He₆¹¹⁺ as an even chain of six: a lower bound from the local energy, built term by term

An electron moves around these fixed nuclei, with positions (x, y, z) in bohr:
  1: charge 2 at (0, 0, −2.5)
  2: charge 2 at (0, 0, −1.5)
  3: charge 2 at (0, 0, −0.5)
  4: charge 2 at (0, 0, 0.5)
  5: charge 2 at (0, 0, 1.5)
  6: charge 2 at (0, 0, 2.5)
E is the ground-state energy. In atomic units, without the constant repulsion between the nuclei, H = −∇²/2 + V, where V is the sum over the nuclei of −(charge)/(distance from the nucleus). Write Δ for ∇².
A variational calculation with many Gaussians gives E ≈ −9.054 (computed). The task is to prove a lower bound without a basis set.

Terms that are alike share a coefficient, and are written as sums:
  Σ is over all the nuclei
  Σ_A is over nuclei 1 and 6
  Σ_B is over nuclei 2 and 5
  Σ_C is over nuclei 3 and 4
  Σ_K is over the pairs (1, 2) and (6, 5), 1.0 apart
  Σ_L is over the pairs (2, 3) and (5, 4), 1.0 apart
  Σ_M is over the pair (3, 4), 1.0 apart
Inside a sum, a is the electron's distance from the first nucleus and b from the second. So |∇a| = 1 and Δa = 2/a, and c = ∇a·∇b is the cosine of the angle between the directions to the two nuclei. Also r² = x² + y² + z².

The local energy of φ = exp(−S) is
  W = Hφ/φ = V + ΔS/2 − |∇S|²/2.
For any state ψ, integration by parts gives ⟨ψ|H − W|ψ⟩ = ∫|∇ψ − ψ∇φ/φ|²/2 ≥ 0, so E ≥ inf W (Barta's inequality). Here S must be finite inside the region. It may have cusps, but no kink across a surface, which would add a delta function to W. W is concave in the coefficients of S, so optimizing them is a convex problem with one constraint for each configuration, and only a few constraints are active. Adding a multiple of f to S changes W at the rate Δf/2 − ∇S·∇f. It can raise the best bound by at most its coefficient times the sum of these rates, weighted by the active constraints' Lagrange multipliers. Limits are for ε → 0⁺. Where W diverges, the constraint is that its leading coefficient is not negative, and the rates are those of that coefficient. The rates use the printed coefficients. Multipliers and optimized values are only computed. The multipliers add up to 1, apart from those where W diverges, and negligible ones are left out. “Proved” means that W ≥ the bound was verified for all configurations by interval arithmetic on boxes, with 1/r as a coordinate far away, and with each pole bounded through its coefficient. Proved bounds are rounded down, and the gaps and their percentages come from the bounds and E as printed.

Start with S = α Σ_A(a) + β Σ_B(a) + γ Σ_C(a), a product of orbitals on all the nuclei. W's poles at the nuclei must not be negative, so α ≥ 2, β ≥ 2 and γ ≥ 2. But far away all the ∇a are parallel, so |∇S|² tends to at least 144, and the best bound is only −72. S needs each cusp only near its own nucleus.

Each new term comes from a scan of simple ones, with additive constants sized from the variational calculation. Every candidate in turn is added, with all the coefficients roughly optimized, and one is picked by how close its bound comes to the computed E, with a penalty for a long formula. The other candidates shown are sampled afterwards, favouring those that gain, but leaving out any that beat it or nearly tie. Pairs of the candidates shown are tried too, though some may be skipped. A pair is kept only if it looks clearly better than those tried that include the term picked and have no tiny coefficient. The search also tries dropping a term that it added earlier, or changing any additive constant in it. These tries are reported only when they are adopted.

Round 1. About 190 candidates are tried for a term δf, including these:
  f = Σ_B(ln(1 + a²)), Δf = Σ_B(6/(1 + a²) − 4a²/(1 + a²)²).
  f = ln(Σ_A(exp(−2a)) + Σ_B(exp(−2a)) + 1.5 Σ_C(exp(−2a))).
  f = Σ_L(a/(a + b)), Δf = Σ_L(2/(a(a + b)) − 2(2 + c)/(a + b)² − 2a/(b(a + b)²) + 4a(1 + c)/(a + b)³).
  f = Σ_M(ab/(a + b)), Δf = Σ_M(2a/(b(a + b)) + 2b/(a(a + b)) + 2c/(a + b) − 2a(2 + c)/(a + b)² − 2b(2 + c)/(a + b)² + 4ab(1 + c)/(a + b)³).
  f = Σ_M(1/(1 + ab)), Δf = Σ_M(−2a/(b(1 + ab)²) − 2b/(a(1 + ab)²) − 2c/(1 + ab)² + 2a²/(1 + ab)³ + 2b²/(1 + ab)³ + 4abc/(1 + ab)³).
With all the coefficients optimized again:
  f | best δ | bound
  Σ_B(ln(1 + a²)) | no gain (meaning under about 1% of what is left to gain)
  ln(Σ_A(exp(−2a)) + Σ_B(exp(−2a)) + 1.5 Σ_C(exp(−2a))) | −1.2 | −9.19
  Σ_L(a/(a + b)) | no gain
  Σ_M(ab/(a + b)) | 4.8 | −20.44
  Σ_M(1/(1 + ab)) | −9.2 | −13.97
Keep ln(Σ_A(exp(−2a)) + Σ_B(exp(−2a)) + 1.5 Σ_C(exp(−2a))), so that S = α Σ_A(a) + β Σ_B(a) + γ Σ_C(a) + δ ln(Σ_A(exp(−2a)) + Σ_B(exp(−2a)) + 1.5 Σ_C(exp(−2a))).
With δ = −1.25, γ = 0.07, β = 0.31 and α = 0.24, E ≥ −9.202 is proved, which leaves a gap of 0.15 to the computed E.
At the optimum, the active constraints are:
  (1) (0.22, 0, 0), 0.55 from nuclei 3 and 4: multiplier 0.42
  (2) (0.46, 0, 0.57), 0.47 from nucleus 4: multiplier 0.39
  (3) (0.05, 0, 1.69), 0.20 from nucleus 5: multiplier 0.12
  (4) (0, 0, 3.1), 0.60 from nucleus 6: multiplier 0.07

Round 2. About 170 candidates are tried for a term ηf, including these:
  f = Σ_C(ln(1 + a²)), Δf = Σ_C(6/(1 + a²) − 4a²/(1 + a²)²).
  f = Σ_A(√(0.1 + a²)), Δf = Σ_A(3/√(0.1 + a²) − a²/((0.1 + a²)√(0.1 + a²))).
  f = Σ_A(√(0.3 + a²)), Δf = Σ_A(3/√(0.3 + a²) − a²/((0.3 + a²)√(0.3 + a²))).
  f = ln(Σ(1/(1 + a)⁴)), for which, with m for the sum, ∇m = Σ((−4/(1 + a)⁵)∇a), Δm = Σ(20/(1 + a)⁶ − 8/(a(1 + a)⁵)) and Δf = Δm/m − |∇m|²/m².
With all the coefficients optimized again:
  f | rates at (1), (2), (3), (4) | weighted sum | best η | bound
  Σ_C(ln(1 + a²)) | 3.1, −0.16, −2.9, −4.2 | 0.60 | 0.077 | −9.160
  Σ_A(√(0.1 + a²)) | 0.600, −0.0705, 1.27, −5.23 | 0.011 | 0.41 | −9.194
  Σ_A(√(0.3 + a²)) | 0.603, −0.0603, 1.02, −4.80 | 0.016 | no gain
  ln(Σ(1/(1 + a)⁴)) | 0.22, 2.2, −4.9, 5.8 | 0.77 | 0.047 | −9.165
Keep Σ_C(ln(1 + a²)), so that S = α Σ_A(a) + β Σ_B(a) + γ Σ_C(a) + δ ln(Σ_A(exp(−2a)) + Σ_B(exp(−2a)) + 1.5 Σ_C(exp(−2a))) + η Σ_C(ln(1 + a²)).
With η = 0.08, δ = −1.252, γ = 0.00002, β = 0.23 and α = 0.35, E ≥ −9.162 is proved, which leaves a gap of 0.11.
At the optimum, the active constraints are:
  (1) (0.52, 0, 0.61), 0.53 from nucleus 4: multiplier 0.762
  (2) (0, 0, 0), 0.50 from nuclei 3 and 4: multiplier 0.18
  (3) (0, 0, 1.65), 0.15 from nucleus 5: multiplier 0.05
  (4) (0, 0, 3.1), 0.60 from nucleus 6: multiplier 0.008
  (5) (ε, 0, 0.5), on nucleus 4: εW → γ − 1.6δ − 2 (to three digits), multiplier 0.42

Round 3. About 160 candidates are tried for a term ζf, including these:
  f = ln(Σ_A(exp(−2.5a)) + Σ_B(exp(−2.5a)) + 0.7 Σ_C(exp(−2.5a))).
  f = ln(2 Σ_A(exp(−2a)) + Σ_B(exp(−2a)) + Σ_C(exp(−2a))).
  f = Σ_K((a − b)³), Δf = Σ_K(−6a²/b + 30a + 6b²/a − 30b − 12ac + 12bc).
  f = ln(1.5 Σ_A(exp(−2.5a)) + Σ_B(exp(−2.5a)) + Σ_C(exp(−2.5a))).
With all the coefficients optimized again:
  f | rates at (1), (2), (3), (4), (5) | weighted sum | best ζ | bound
  ln(Σ_A(exp(−2.5a)) + Σ_B(exp(−2.5a)) + 0.7 Σ_C(exp(−2.5a))) | 2.15, −1.49, −8.41, 5.44, −2.05 | 0.13 | 0.11 | −9.147
  ln(2 Σ_A(exp(−2a)) + Σ_B(exp(−2a)) + Σ_C(exp(−2a))) | 1.62, −1.59, −5.44, 4.34, −1.50 | 0.081 | 0.28 | −9.144
  Σ_K((a − b)³) | 0.69, −1.6, 6.8, 3.0, 0 | 0.60 | 0.092 | −9.142
  ln(1.5 Σ_A(exp(−2.5a)) + Σ_B(exp(−2.5a)) + Σ_C(exp(−2.5a))) | 2.1, −1.6, −7.6, 5.4, −2.1 | 0.093 | 0.16 | −9.150
Keep Σ_K((a − b)³), so that S = α Σ_A(a) + β Σ_B(a) + γ Σ_C(a) + δ ln(Σ_A(exp(−2a)) + Σ_B(exp(−2a)) + 1.5 Σ_C(exp(−2a))) + η Σ_C(ln(1 + a²)) + ζ Σ_K((a − b)³).
With ζ = 0.09, η = 0.08, δ = −1.24, γ = 0.02, β = 0.46 and α = 0.1, E ≥ −9.146 is proved, which leaves a gap of 0.092.
At the optimum, the active constraints are:
  (1) (0.45, 0, 0.63), 0.47 from nucleus 4: multiplier 0.88
  (2) (0, 0, 0), 0.50 from nuclei 3 and 4: multiplier 0.07
  (3) (0.6, 0, 1.7), 0.63 from nucleus 5: multiplier 0.05
  (4) (ε, 0, 0.5), on nucleus 4: εW → γ − 1.6δ − 2 (to three digits), multiplier 0.47
  (5) (ε, 0, 1.5), on nucleus 5: εW → β − 1.46δ − 3ζ − 2 (to three digits), multiplier 0.082

Round 4. About 160 candidates are tried for a term κf, including these:
  f = Σ_K((a − b)⁴), Δf = Σ_K(8(a − b)³/a − 8(a − b)³/b + 24(1 − c)(a − b)²).
  f = Σ_M(ln(1 + (a − b)²)), Δf = Σ_M(4(a − b)/(a(1 + (a − b)²)) − 4(a − b)/(b(1 + (a − b)²)) + 4(1 − c)/(1 + (a − b)²) + 8(a − b)²(c − 1)/(1 + (a − b)²)²).
  f = Σ_B(1/(0.3 + a²)), Δf = Σ_B(8a²/(0.3 + a²)³ − 6/(0.3 + a²)²).
  f = Σ_K(ln(a² + b²)), Δf = Σ_K(12/(a² + b²) − 4a²/(a² + b²)² − 4b²/(a² + b²)² − 8abc/(a² + b²)²).
  f = ln(Σ_A(exp(−2.5a)) + Σ_B(exp(−2.5a)) + 0.7 Σ_C(exp(−2.5a))).
  f = Σ_L(b/(0.2 + a)), Δf = Σ_L(2/(b(0.2 + a)) − 2b/(a(0.2 + a)²) − 2c/(0.2 + a)² + 2b/(0.2 + a)³).
With all the coefficients optimized again:
  f | rates at (1), (2), (3), (4), (5) | weighted sum | best κ | bound
  Σ_K((a − b)⁴) | 0.53, −2.1, 1.5, 0, −4.0 | 0.066 | no gain
  Σ_M(ln(1 + (a − b)²)) | −0.18, 4, 0.069, −1.0, 0 | −0.34 | −0.012 | −9.139
  Σ_B(1/(0.3 + a²)) | 0.91, 0.16, 5.6, 0, 0 | 1.1 | 0.024 | −9.123
  Σ_K(ln(a² + b²)) | −0.23, 0.53, −1.5, 0, 0 | −0.24 | −0.033 | −9.135
  ln(Σ_A(exp(−2.5a)) + Σ_B(exp(−2.5a)) + 0.7 Σ_C(exp(−2.5a))) | 1.51, −1.49, 2.91, −2.05, −2.18 | 0.23 | 0.19 | −9.116
  Σ_L(b/(0.2 + a)) | −0.39, 1.6, 1.7, 0.83, −25 | −1.8 | −0.0032 | −9.139
Keep ln(Σ_A(exp(−2.5a)) + Σ_B(exp(−2.5a)) + 0.7 Σ_C(exp(−2.5a))), so that S = α Σ_A(a) + β Σ_B(a) + γ Σ_C(a) + δ ln(Σ_A(exp(−2a)) + Σ_B(exp(−2a)) + 1.5 Σ_C(exp(−2a))) + η Σ_C(ln(1 + a²)) + ζ Σ_K((a − b)³) + κ ln(Σ_A(exp(−2.5a)) + Σ_B(exp(−2.5a)) + 0.7 Σ_C(exp(−2.5a))).
With κ = 0.2, ζ = 0.06, η = 0.09, δ = −1.528, γ = −0.03, β = 0.39 and α = 0.133, E ≥ −9.118 is proved, which leaves a gap of 0.064.
At the optimum, the active constraints are:
  (1) (0.43, 0, 0.52), 0.43 from nucleus 4: multiplier 0.78
  (2) (0.53, 0, 1.58), 0.54 from nucleus 5: multiplier 0.15
  (3) (0, 0, 1.1), 0.40 from nucleus 5: multiplier 0.07
  (4) (ε, 0, 0.5), on nucleus 4: εW → γ − 1.6δ − 2.05κ − 2 (to three digits), multiplier 0.43
  (5) (ε, 0, 1.5), on nucleus 5: εW → β − 1.46δ − 3ζ − 2.18κ − 2 (to three digits), multiplier 0.048

Round 5. About 150 candidates are tried for a term νf, including these:
  f = Σ_B(ln(0.1 + a²)), Δf = Σ_B(6/(0.1 + a²) − 4a²/(0.1 + a²)²).
  f = Σ_L((a − b)³), Δf = Σ_L(−6a²/b + 30a + 6b²/a − 30b − 12ac + 12bc).
  f = Σ_A(√(1 + a²)), Δf = Σ_A(3/√(1 + a²) − a²/((1 + a²)√(1 + a²))).
  f = Σ_C(√(1 + a²)), Δf = Σ_C(3/√(1 + a²) − a²/((1 + a²)√(1 + a²))).
  f = Σ_M(ln(0.1 + ab)), Δf = Σ_M(2a/(b(0.1 + ab)) + 2b/(a(0.1 + ab)) + 2c/(0.1 + ab) − a²/(0.1 + ab)² − b²/(0.1 + ab)² − 2abc/(0.1 + ab)²).
With all the coefficients optimized again:
  f | rates at (1), (2), (3), (4), (5) | weighted sum | best ν | bound
  Σ_B(ln(0.1 + a²)) | −0.68, −3.8, 7.7, 0, 0 | −0.56 | −0.030 | −9.106
  Σ_L((a − b)³) | 2.9, −1.1, −2.9, −3.0, 3.0 | 0.75 | 0.0013 | −9.115
  Σ_A(√(1 + a²)) | 0.038, −0.39, 0.91, 0, 0 | 0.035 | 0.43 | −9.105
  Σ_C(√(1 + a²)) | 0.31, −1.6, 1.3, 0, 0 | 0.093 | 0.018 | −9.115
  Σ_M(ln(0.1 + ab)) | −2.2, −1.7, 0.98, 10, 0 | 2.4 | 0.0041 | −9.112
Keep Σ_A(√(1 + a²)), so that S = α Σ_A(a) + β Σ_B(a) + γ Σ_C(a) + δ ln(Σ_A(exp(−2a)) + Σ_B(exp(−2a)) + 1.5 Σ_C(exp(−2a))) + η Σ_C(ln(1 + a²)) + ζ Σ_K((a − b)³) + κ ln(Σ_A(exp(−2.5a)) + Σ_B(exp(−2.5a)) + 0.7 Σ_C(exp(−2.5a))) + ν Σ_A(√(1 + a²)).
With ν = 0.4, κ = 0.21, ζ = 0.05, η = 0.07, δ = −1.542, γ = −0.032, β = 0.356 and α = −0.117, E ≥ −9.107 is proved, which leaves a gap of 0.053.

In all, S = −0.117 Σ_A(a) + 0.356 Σ_B(a) − 0.032 Σ_C(a) − 1.542 ln(Σ_A(exp(−2a)) + Σ_B(exp(−2a)) + 1.5 Σ_C(exp(−2a))) + 0.07 Σ_C(ln(1 + a²)) + 0.05 Σ_K((a − b)³) + 0.21 ln(Σ_A(exp(−2.5a)) + Σ_B(exp(−2.5a)) + 0.7 Σ_C(exp(−2.5a))) + 0.4 Σ_A(√(1 + a²))
gives E ≥ −9.107. The gap is 0.59% of the binding energy, −E.